Bounds on the spin states of a linear σ bridge between a t₂g³ ion with an empty e_g orbital and an e_g¹ ion

The cluster has seven orbitals and six electrons, with model parameters in eV:
- ion A: orbitals xz, yz, xy and z² at ε = −5, with z² raised by 2; U = 6, J = 1
- ligand L: orbital z at ε = −3; U = 3
- ion B: orbitals z² and x²−y² at ε = 2, with x²−y² raised by 1; U = 6, J = 1
Each atom has Σ εᵢnᵢ + U Σ nᵢ↑nᵢ↓, plus Kanamori's (U − 5J/2)nᵢnⱼ − 2J Sᵢ·Sⱼ + J(c†ᵢ↑c†ᵢ↓cⱼ↓cⱼ↑ + h.c.) for each pair of its orbitals. The hopping −t Σσ (c†ᵢσ cⱼσ + h.c.) has t = 0.6 for A(z²)–L(z) and B(z²)–L(z).

E(S) is this finite model's lowest energy with total spin S, measured from −7 eV, the rounded minimum without hopping. Which spin is lowest, and how much of the Hilbert space does a proof need?

Bounds are rounded outwards (lower ones down, upper ones up, after a tiny safety margin that can shift even round values). Unless stated otherwise, differences and percentages come from the printed numbers, and those marked ≤ are rounded up.

Write n(s) for an atom with n electrons and spin s. The atomic multiplets used below are
- A: 3(3/2) at −6; 3(1/2) at −3; 4(2) at 0; 4(1) at 4; 5(3/2) at 15; 5(1/2) at 18
- L: 0(0) at 0; 1(1/2) at −3; 2(0) at −3
- B: 0(0) at 0; 1(1/2) at 2; 2(0) at 9.586 and 12.414

Sort the states of spin S into classes by the multiplet on each atom. If a state's parts have lengths xₖ, then ⟨H⟩ ≥ Σ fₖxₖ² − 2Σ τₖₗxₖxₗ, where fₖ is class k's atomic energy and τₖₗ, for l < k, is the norm of the hopping between two classes. So this comparison matrix's lowest eigenvalue bounds E(S) from below. H also conserves the parity of the electron count in each of {A(z²), L(z), B(z²)}, A(xz), A(yz), A(xy) and B(x²−y²), so each parity sector can have its own matrix, and E(S) is at least the least of their bounds. Numerically a lowest state lies in (odd, odd, odd, odd, even) for S = 1 and 2. There the matrix has 18 classes for S = 1 and 11 classes for S = 2, of which the table lists the main ones.

class | A L B | f | τ to earlier rows, S = 1 | τ to earlier rows, S = 2 | x² at the bound, S = 2 | true weight
1 | 3(3/2) 2(0) 1(1/2) | 0 | – | – | 0.978 | 0.979
2 | 3(1/2) 2(0) 1(1/2) | 3 | – | no such state | – | –
3 | 4(2) 2(0) 0(0) | 4 | no such state | – | 0.0005 | 0.0002
4 | 4(2) 1(1/2) 1(1/2) | 6 | 0.671 to 1 | 0.671 to 1, 0.849 to 3 | 0.013 | 0.012
5 | 3(3/2) 1(1/2) 2(0) | 7.586 | 0.554 to 1 | 0.554 to 1 | 0.005 | 0.005
6 | 4(1) 2(0) 0(0) | 8 | – | no such state | – | –
7 | 4(1) 1(1/2) 1(1/2) | 10 | 0.520 to 1, 0.735 to 2, 0.849 to 6 | 0.520 to 1 | 0.003 | 0.003
8 | 3(3/2) 1(1/2) 2(0) | 10.414 | 0.230 to 1 | 0.230 to 1 | 0.0005 | 0.0005
9 | 4(2) 0(0) 2(0) | 16.586 | no such state | 0.784 to 4, 0.600 to 5 | 0.00006 | 0.00003
10 | 4(2) 0(0) 2(0) | 19.414 | no such state | 0.325 to 4, 0.600 to 8 | <10⁻⁵ | <10⁻⁵
11 | 4(1) 0(0) 2(0) | 20.586 | 0.600 to 5, 0.784 to 7 | no such state | – | –
12 | 4(1) 0(0) 2(0) | 23.414 | 0.325 to 7, 0.600 to 8 | no such state | – | –
13 | 5(3/2) 0(0) 1(1/2) | 24 | 0.671 to 4, 0.520 to 7 | 0.671 to 4, 0.520 to 7 | 0.00002 | 0.00002
14 | 5(1/2) 0(0) 1(1/2) | 27 | 0.735 to 7 | no such state | – | –
the rest | … | … | … | … | <0.0001 | <0.0001

With their entries unrounded, the whole matrices' lowest eigenvalues are at least −0.14618 and −0.14830. Next, keep all states below a cut in f. Alone they give an upper bound. Keeping their coupling to the rest, whose own block is replaced by floors from its comparison matrix, gives a lower bound. For S = 2 the cuts keep 1, 5, 12, 43 and 90 of 140 states. The last row is a verified diagonalization, and the others took 1.9 s in all.

method | E(1) | E(2)
classes by charge alone | ≥ −0.2404 | ≥ −0.2417
classes by multiplet | ≥ −0.1462 | ≥ −0.1483
classes by multiplet and parity | ≥ −0.1462 | ≥ −0.1483
cut at 1 eV | [−0.147, 0.001] | [−0.149, 0.001]
cut at 3 eV | [−0.147, 0.001] | [−0.149, 0.001]
cut at 6 eV | [−0.147, 0.001] | [−0.149, 0.001]
cut at 10 eV | [−0.1457, −0.1135] | [−0.1466, −0.1143]
cut at 16 eV | [−0.1455, −0.1447] | [−0.1465, −0.1454]
all states | [−0.14547, −0.14546] | [−0.14650, −0.14649]

For S = 2 the multiplet bound in the sector shown misses the last row's upper end by 0.00181 eV, or 1.2% of |E(2)|, which measures the gain from hopping. Making the true state's couplings between classes all negative accounts for 2% of the unrounded slack; that part is interference around loops of classes. The ground state is a quintet, as the same diagonalization puts the spins not shown at or above 2.858 eV, and the triplet is 1.02 to 1.04 meV higher. Given its upper bound, the rows down to classes by multiplet already exclude the other spin shown.

With every hopping scaled, the bound by multiplet and parity and a numerical eigenvector give these brackets.

factor | E(1) | E(2) | width/|E(2)|
0.25 | [−0.00922, −0.00921] | [−0.00923, −0.00921] | ≤0.22%
0.5 | [−0.03681, −0.03675] | [−0.03695, −0.03682] | 0.35%
1.5 | [−0.3254, −0.3218] | [−0.3354, −0.3267] | 2.7%
2 | [−0.571, −0.559] | [−0.600, −0.574] | 4.5%